Proving the ground-state spin of a ring of 8 sites as a hopping varies

The eight sites have one orbital each, and the eight bonds are 1–2–…–8 and 1–8. The Hamiltonian is H = −t Σ hᵢⱼ + U Σ nᵢ↑nᵢ↓, where hᵢⱼ = Σσ (c†ᵢσ cⱼσ + h.c.) hops along a bond. Here t = 1 and U = 8, so energies are in units of t.

Let H(λ) be this Hamiltonian with the hopping on 1–2 multiplied by λ. E(S) is the finite model's lowest energy with four electrons and total spin S. Which spin is lowest at each point of 0.2 ≤ λ ≤ 0.6?

Lower bounds are rounded down, intervals where the spin is proved are rounded inwards, and those that contain a crossing outwards. Percentages come from the printed intervals.

Values on a grid prove nothing in between, but each E is a minimum of functions linear in λ, and so is concave. It therefore lies above the chord through any two lower bounds, between their points, and below the straight line ⟨H(λ)⟩ of any one trial state, whose slope is that state's hopping energy on the scaled bonds per unit λ. The lower bounds below come from verified Cholesky factorizations (the numbers of multiplets are 336 for S = 0 and 378 for S = 1; 0.2 s in all), and the lines from the lowest state at each point, rounded upwards.

λ | E(0) ≥ | line above E(0) | E(1) ≥ | line above E(1) | other spins ≥
0.2 | −5.2385 | −5.2611 + 0.1136λ | −5.2007 | −5.128 − 0.3628λ | −4.7247
0.281 | −5.2322 | −5.2439 + 0.042λ | −5.2321 | −5.116 − 0.4129λ | −4.7178
0.3 | −5.2316 | −5.2389 + 0.0249λ | −5.2400 | −5.1127 − 0.4242λ | −4.7167
0.6 | −5.2663 | −5.1083 − 0.2631λ | −5.3924 | −5.0408 − 0.5858λ | −4.7296

The lines above E(1) from λ = 0.3 and 0.6 meet at λ ≈ 0.4449, at a height of −5.3014. The nearest rival chord, under E(0), is at −5.2484 there and clears both ends too, so S = 1 on that whole interval. Between λ = 0.2 and 0.281, the chord under E(1) minus the line −5.2611 + 0.1136λ above E(0) goes from 0.03768 to −0.0029216, which gives S = 0 from 0.2 up to 0.275. The points were chosen one at a time, each near the middle of a long stretch that was still open. Using every interval's chords and the lines from its two ends, they decide this much:

point added | proved | share of the range left open
0.2 and 0.6 | S = 0 on (0.2, 0.263); S = 1 on (0.33, 0.6) | 17%
0.3 | S = 0 on (0.2, 0.2794); S = 1 on (0.2831, 0.6) | 0.93%
0.281 | S = 0 on (0.2, 0.28099); S = 1 on (0.2814, 0.6) | 0.10%

The singlet and the triplet cross somewhere in 0.28099 ≤ λ ≤ 0.28140. At λ = 0.281 their lines' slopes are 0.042 and −0.4129, so raising λ favours the triplet.